The Lipkin–Meshkov–Glick model with 100 fermions: bounds from sums of squares

100 fermions occupy two 100-fold levels a distance 250 apart, in the multiplet of largest quasi-spin. They have the pair-scattering term −(S₊² + S₋²)/2 and a one-body mixing −25 S_x. On the 101 states of S = 50, with [S_x, S_y] = iS_z,
H = −S_x² + S_y² − 25 S_x + 250 S_z.
Bound the lowest eigenvalue E.

Bounds are rounded outwards (lower ones down, upper ones up). Gaps and percentages come from the printed numbers, unless stated otherwise.

A coherent state along the unit vector n has ⟨S_x²⟩ = 2475 n_x² + 25, so ⟨H⟩ = −2475 n_x² + 2475 n_y² − 1250 n_x + 12500 n_z. At n = (0.16, 0, −√0.9744), E ≤ −12602.32. At the unrounded minimum the curvatures of ⟨H⟩/S are 156.94 and 352.35, so harmonic fluctuations would lower its −12602.338 by (√352.35 − √156.94)²/4, to −12612.083 (uncertified). With m the projection on the unrounded best n, the states m = 49 and 48 lie 255 and 509 above m = 50, and |⟨50|H|48⟩| ≈ 69.4. Mixing m ≥ 48 gives E ≤ −12611.636, m ≥ 46 gives E ≤ −12612.139 and m ≥ 42 gives E ≤ −12612.164.

Berezin–Lieb. H is an integral over coherent-state projectors, which resolve the identity, of a function found by S_x → 51 n_x and S_x² → 51·51.5 n_x² − 25.5. So E is at least that function's minimum on the sphere. The function is −2626.5 n_x² + 2626.5 n_y² − 1275 n_x + 12750 n_z. Adding 6461.19 (n² − 1) and completing squares, E ≥ −6461.19 − 637.5²/3834.69 − 6375²/6461.19 ≥ −12857.14.

Real squares. Adding 2.5 times the Casimir S_x² + S_y² + S_z² = 2550 gives H + 6375 = 1.5 S_x² + 3.5 S_y² + 2.5 S_z² − 25 S_x + 250 S_z. Completing each square, E ≥ −6375 − 12.5²/1.5 − 125²/2.5 ≥ −12729.17. Equality would need the sharp values S_x ≈ 8.33, S_y = 0 and S_z = −50, against ΔS_x ΔS_y ≥ |⟨S_z⟩|/2 = 25.

Complex squares are positive too, and bring in the commutators:
A = 1.513 S_x − 2.256 iS_y − 12.194, A†A = 2.289169 S_x² + 5.089536 S_y² − 36.899044 S_x + 3.413328 S_z + 148.693636,
B = 2.513 S_z − 0.612 iS_y + 123.872, B†B = 0.374544 S_y² + 6.315169 S_z² − 1.537956 S_x + 622.580672 S_z + 15344.272384.
With 2.513 times the Casimir,
H + 6408.15 = 1.513 S_x² + 3.513 S_y² + 2.513 S_z² − 25 S_x + 250 S_z = A†A/1.513 + B†B/2.513 + r S_y² − 12.194²/1.513 − 123.872²/2.513,
where r = 3.513 − 2.256²/1.513 − 0.612²/2.513 ≈ 8.7×10⁻⁵ > 0. So E ≥ −6408.15 − 12.194²/1.513 − 123.872²/2.513 ≥ −12612.39.

Diagonalization gives E ≤ −12612.16433, which is about 9.83 below the best coherent state's −12602.338. Gaps are shares of that 9.83. The ground state's unrounded moments give ⟨A†A/1.513⟩ ≈ 0.014, ⟨B†B/2.513⟩ ≈ 0.21 and ⟨r S_y²⟩ ≈ 0.0015. The harmonic estimate is too high by 0.83%. The best sums of squares of polynomials of degree d in the spin give these bounds, beside the (uncertified) moments of their dual solutions. Each row has its own certificate, which isn't printed, so d = 1 can beat the rounded squares above.
d | operators | E ≥ | gap | ⟨S_x²⟩ | ⟨S_y²⟩ | ⟨S_z²⟩ | ⟨S_x⟩ | ⟨S_z⟩ | time
1 | 4 | −12612.38363 | 2.2% | 101.75 | 16.53 | 2431.72 | 8.06 | −49.30 | 30 ms
2 | 9 | −12612.16434 | 0.00010% | 101.43 | 16.69 | 2431.88 | 8.06 | −49.30 | 80 ms
exact | – | −12612.16434 | – | 101.43 | 16.69 | 2431.88 | 8.06 | −49.30 | –

For other spins, with the linear terms multiplied by S/50, the energy, that scale and each method's gap are below. The row S = 50 uses the figures above, and the others unrounded ones.
S | E ≤ | scale | Berezin–Lieb | real squares | d = 1 | d = 2
25/2 | −789.89 | 2.37 | 2591% | 1218% | 9.2% | ≤0.01%
25 | −3155.27 | 4.85 | 2525% | 1199% | 4.5% | ≤0.01%
50 | −12612.16 | 9.83 | 2492% | 1190% | 2.2% | 0.00010%
100 | −50430.43 | 19.8 | 2477% | 1185% | 1.1% | ≤0.01%